Relaxation rate of a kinetically constrained spin chain

In equilibrium the sites of an infinite chain independently hold 0 or 1, with probabilities 1/2 and 1/2. Site i is redrawn at rate 1 in the surroundings 0·00, 0·01, 0·10, 1·00, 1·11 and at rate 2 in the surroundings 0·11, 1·01 (the dot is site i), and is frozen otherwise. Bound the generator's gap Δ.

All bounds are rounded outwards (lower ones down, upper ones up). The percentage width comes from the printed bounds, as does the percentage after “at least”, which is rounded down.

Minus the generator is H = Σhᵢ, where hᵢ = g(1 − average over site i), and the rate g depends on the context, which is written with a dot for that site. A site with 11 on its right is always mobile, so that string can spread to free any site, and only constants are invariant.

On 2 free sites (in parentheses) between fixed ones, the nonzero blocks of H are
0(00,01,10,11)00: [[2,−1,−1,0], [−1,2,0,−1], [−1,0,2,−1], [0,−1,−1,2]]/2, eigenvalues 0, 1 (×2), 2
0(00,01,10,11)01: [[2,−1,−1,0], [−1,2,0,−1], [−1,0,3,−2], [0,−1,−2,3]]/2, characteristic polynomial x(x − 1)(2x² − 8x + 7), eigenvalues 0, 1, (4 − √2)/2, (4 + √2)/2
0(00,01,10,11)10 (and 2 more with this spectrum): [[2,−1,−1,0], [−1,3,0,−2], [−1,0,1,0], [0,−2,0,2]]/2, characteristic polynomial x(4x³ − 16x² + 17x − 4), eigenvalues 0, 0.329, 1.26, 2.41
0(00,01,10,11)11 (and 1 more with this spectrum): [[3,−2,−1,0], [−2,4,0,−2], [−1,0,2,−1], [0,−2,−1,3]]/2, characteristic polynomial x(2x − 3)(2x² − 9x + 8), eigenvalues 0, (9 − √17)/4, 3/2, (9 + √17)/4
1(00,01,10,11)00: [[2,−1,−1,0], [−1,1,0,0], [−1,0,2,−1], [0,0,−1,1]]/2, characteristic polynomial x(x − 1)(2x² − 4x + 1), eigenvalues 0, (2 − √2)/2, 1, (2 + √2)/2

On 3 free sites, the slowest blocks of H are
0(000,001,010,011,100,101,110,111)10: [[3,−1,−1,0,−1,0,0,0], [−1,4,0,−2,0,−1,0,0], [−1,0,2,0,0,0,−1,0], [0,−2,0,4,0,0,0,−2], [−1,0,0,0,4,−1,−2,0], [0,−1,0,0,−1,3,0,−1], [0,0,−1,0,−2,0,3,0], [0,0,0,−2,0,−1,0,3]]/2, characteristic polynomial x(x − 2)(16x⁶ − 176x⁵ + 748x⁴ − 1556x³ + 1652x² − 827x + 142), eigenvalues 0, 0.339, 1.07, 1.38, 1.66, …
1(000,001,010,011,100,101,110,111)10: [[3,−1,−1,0,−1,0,0,0], [−1,5,0,−2,0,−2,0,0], [−1,0,1,0,0,0,0,0], [0,−2,0,3,0,0,0,−1], [−1,0,0,0,4,−1,−2,0], [0,−2,0,0,−1,4,0,−1], [0,0,0,0,−2,0,2,0], [0,0,0,−1,0,−1,0,2]]/2, characteristic polynomial x(64x⁷ − 768x⁶ + 3648x⁵ − 8816x⁴ + 11552x³ − 8032x² + 2665x − 328), eigenvalues 0, 0.322, 0.414, 1.23, 1.59, …

A short certificate, checked exactly, is M = 0.35{h₁,h₂} + 0.65{h₂,h₃} + {h₁,h₃} + ΣᵢΣ_P aᵢ(P) g(P) Pᵢ ≥ 0, where h = Σg(P) P, with one projector P for each context:
context | g | a₁, a₂, a₃ | g − Σa
0·00 | 1 | 0.3, 0.35, 0 | 0.35
0·01 | 1 | 0.2, 0.4, 0.05 | 0.35
0·10 | 1 | −0.28, 0.25, 0.68 | 0.35
0·11 | 2 | 0.5, 0.95, 0.2 | 0.35
1·00 | 1 | 0.47, 0.15, 0.03 | 0.35
1·01 | 2 | 0.48, 0.66, 0.51 | 0.35
1·11 | 1 | 0.7, 0.05, −0.1 | 0.35
The anticommutators have total weight 1 at each distance up to 2, as in H², and farther terms commute and have products ≥ 0. So the translates of M add up to at most H² − 0.35H, and Δ ≥ 0.35.

Upper bounds. A test function Σₓe^(ikx)uₓ gives Δ ≤ f/S, its Dirichlet form over its variance, per site. Below, [w] is 1 where the string w occurs and 0 elsewhere. For u = [010] at k = π, f sums probability × rate × |change|² over one direction of each move that contributes: 0(1→0)0 1/8 × 1/2 × 1; 0(1→0)10 1/16 × 1/2 × 1; 01(1→0)00 1/32 × 1/2 × 1; 01(1→0)01 1/32 × 1 × 1; 01(1→0)11 1/32 × 1/2 × 1. S is the Fourier sum of the covariances at all distances. The best few distinct bounds from each length of string, with k the best multiple of π/2 or π/3 for each u:
u | mean | covariance at distance 0, 1, … | k | S | f | Δ ≤
[0] | 1/2 | 1/4 | 0 | 1/4 | 9/32 | 9/8
[00] | 1/4 | 3/16, 1/16 | 0 | 5/16 | 7/16 | 7/5
[11] | 1/4 | 3/16, 1/16 | 0 | 5/16 | 5/16 | 1
[010] | 1/8 | 7/64, −1/64, 1/64 | π | 11/64 | 5/32 | 10/11
[110] | 1/8 | 7/64, −1/64, −1/64 | π/3 | 7/64 | 9/64 | 9/7
[0101] | 1/16 | 15/256, −1/256, 3/256, −1/256 | π | 25/256 | 1/8 | 32/25
[01010] | 1/32 | 31/1024, −1/1024, 7/1024, −1/1024, … | π | 51/1024 | 1/16 | 64/51
[010101] | 1/64 | 63/4096, −1/4096, 15/4096, −1/4096, … | π | 105/4096 | 87/2048 | 58/35
Optimizing u on 2, 3, 7, 9 sites (2, 4, 64, 256 parameters, 0.6 s) gives Δ ≤ 1, 0.853, 0.7958, 0.7956 at k = 0.

Lower bounds. Let εₘ be the least nonzero level of m consecutive terms with the worst fixed boundary. Terms more than 2 apart commute, so their products are ≥ 0, and ‖h‖ ≤ 2. Squaring the block and adding its translates, as Knabe did, then gives Δ ≥ (mεₘ − 2² × 2)/(m − 2), which no length below makes positive. More flexibly, a semidefinite program makes Σᵢⱼhᵢhⱼ/(m − |i − j|) − γΣhᵢ/m + Y⊗1 − 1⊗Y ≥ 0 on the block, where Y acts on the excited states of m − 1 terms, within each class of strings that they connect. Over all translates Y cancels and only distant products are missing, so H² ≥ γH and Δ ≥ γ.
m | largest matrix | εₘ ≥ | that boundary | unknowns in Y | γ | seconds
3 | 8 | 0.3215 | 1…10 | 48 | 0.610 | 0.05
4 | 16 | 0.3368 | 1…10 | 224 | 0.765 | 0.1
5 | 32 | 0.3370 | 1…10 | 960 | 0.7882 | 0.5
6 | 64 | 0.3370 | 1…10 | 3968 | 0.7944 | 16
7 | 128 | 0.3370 | 1…10 | – | not run | 0.07
8 | 256 | 0.3370 | 1…10 | – | not run | 0.2

What mattered at m = 5. Each version of that inequality is limited by a worst block state (uncertified), whose products at distance 0, 1, … add up to about the best γ, in units of its energy. With Y = 0 it has ≈0, <1, 1, 40, 59% of its energy on successive terms, whereas Y forces equal shares.
version | % of its energy in the leading contexts | products by distance | γ
Y = 0 | 0·10: 59, 0·01: 12, 1·11: 10, 0·11: 10, the rest: 9 | 1.185, −1.057, 0.001, ≈0, ≈0 | 0.128
no products beyond distance 2 | 1·00: 24, 0·01: 20, 0·10: 19, 1·11: 14, the rest: 23 | 1.158, −0.524, 0.044 | 0.677
full | 1·11: 25, 1·00: 24, 0·10: 17, 0·11: 14, the rest: 20 | 1.209, −0.445, −0.040, 0.054, 0.011 | 0.7882

So 0.7944 ≤ Δ ≤ 0.7956, a width of 0.15% of the upper bound. The level ε₈ ≤ 0.3371, with ≈0, ≈0, ≈0, ≈0, <1, 2, 38, 60% of its energy on successive terms, lies at least 57% below Δ: the ends put it inside the bulk gap.